Replacing an exponential by a rational function for an exponential well in two dimensions

(a) A particle in two dimensions has H = −∇² + V with V = −12e^(−r) (ħ²/2m = 1). E₀ is its lowest energy. Enclose E₀ using only rational arithmetic for the lower bound.
(b) As in (a), with V = −80e^(−r).
(c) As in (a), with V = −150e^(−r).

Bounds are rounded outwards (lower ones down, upper ones up). Gaps and percentages come from the rounded numbers as printed.

(a) The ground state has no node, so work among radial states. Here ∇²ψ = ψ″ + ψ′/r, with weight r.

For real W(r), integrating ‖ψ′ + Wψ‖² by parts gives H = A†A + U, with A = d/dr + W and U = V + div W − W², where div W = W′ + W/r (it is enough to treat ψ that vanish near r = 0). As A†A ≥ 0, E₀ ≥ inf U, and a number lies under U if the difference can be written with no negative term. Cutting the series of e^r makes the well deeper, so V may be replaced by a rational function under it.

With V ≥ −12/(1 + r) and W = (7r + 1)/(3(r + 1)),
  div W − W² = −(49r³ − 7r² − 41r − 3)/(9r(r + 1)²)
  r(r + 1)²(U + 49/8) = 49r³/72 + 37r²/36 − 95r/72 + 1/3 = (r − 1/2)²(49r/72 + 181/192) + (49/64)(r − 5/14)² ≥ 0
so E₀ ≥ −49/8 > −6.13.

With V ≥ −12/(1 + r + r²/2) and W = 7r/(r² + 2r + 2),
  div W − W² = −7(7r² − 2r − 4)/(r² + 2r + 2)²
  (r² + 2r + 2)²(U + 53/10) = 53r⁴/10 + 106r³/5 − 153r²/5 + 42r/5 + 6/5 = (r − 2/3)²(53r²/10 + 27r + 27/10) + 19r³/15 + 31r²/90 ≥ 0
so E₀ ≥ −53/10 = −5.3.

Upper bound. With the true V, ψ = e^(−ar) has ⟨H⟩ = a² − 12(2a/(2a + 1))², least near a = 1.32. For a = 4/3, E₀ ≤ 16/9 − 12(8/11)² = −4976/1089 < −4.56.

So −5.30 ≤ E₀ ≤ −4.56, a gap of 42% of the kinetic energy (1.78). Numerically (uncertified) E₀ ≈ −4.824. On the same scale the lower bounds −6.13 and −5.30 miss it by 73% and 27%, and the upper by 15%.

(b) With V ≥ −80/(1 + r) and W = (7r + 1)/(r + 1),
  div W − W² = −(49r³ + 7r² − 13r − 1)/(r(r + 1)²)
  r(r + 1)²(U + 57) = 8r³ + 27r² − 10r + 1 = 25(r − 1/5)² + 8r³ + 2r² ≥ 0
so E₀ ≥ −57.

With V ≥ −80/(1 + r + r²/2) and W = 2(59r + 1)/(5(r² + 2r + 2)),
  div W − W² = −2(6962r³ − 349r² − 1178r − 10)/(25r(r² + 2r + 2)²)
  r(r² + 2r + 2)²(U + 1302/25) = 1302r⁵/25 + 5208r⁴/25 − 7508r³/25 + 3114r²/25 − 436r/25 + 4/5 = (r − 1/2)²[(31684/125)(r − 10/89)² + 1302r³/25 + 516r²/125] + 14r⁴/5 + 61r³/50 ≥ 0
so E₀ ≥ −1302/25 = −52.08.

Upper bound. With the true V, ψ = e^(−ar) has ⟨H⟩ = a² − 80(2a/(2a + 1))², least near a = 2.92. For a = 3, E₀ ≤ 9 − 80(6/7)² = −2439/49 < −49.77.

So −52.08 ≤ E₀ ≤ −49.77, a gap of 28% of the kinetic energy (8.31). Numerically (uncertified) E₀ ≈ −51.444. On the same scale the lower bounds −57.00 and −52.08 miss it by 67% and 7.7%, and the upper by 20%.

(c) With V ≥ −150/(1 + r) and W = 3(7r + 1)/(2(r + 1)),
  div W − W² = −3(147r³ + 28r² − 25r − 2)/(4r(r + 1)²)
  r(r + 1)²(U + 453/4) = 3r³ + 111r²/2 − 18r + 3/2 = 54(r − 1/6)² + 3r³ + 3r²/2 ≥ 0
so E₀ ≥ −453/4 > −113.3.

With V ≥ −150/(1 + r + r²/2) and W = (206r + 5)/(6(r² + 2r + 2)),
  div W − W² = −(42436r³ − 382r² − 4919r − 60)/(36r(r² + 2r + 2)²)
  r(r² + 2r + 2)²(U + 320/3) = 320r⁵/3 + 1280r⁴/3 − 5629r³/9 + 4751r²/18 − 1321r/36 + 5/3 = (r − 1/2)²[(320/3)r(r − 1/8)² + 560(r − 137/1260)² + 131/2835] + 4r³/3 + 23r²/6 ≥ 0
so E₀ ≥ −320/3 > −106.7.

Upper bound. With the true V, ψ = e^(−ar) has ⟨H⟩ = a² − 150(2a/(2a + 1))², least near a = 3.72. For a = 4, E₀ ≤ 16 − 150(8/9)² = −2768/27 < −102.5.

So −106.7 ≤ E₀ ≤ −102.5, a gap of 32% of the kinetic energy (13.3). Numerically (uncertified) E₀ ≈ −105.53. On the same scale the lower bounds −113.3 and −106.7 miss it by 58% and 8.8%, and the upper by 23%.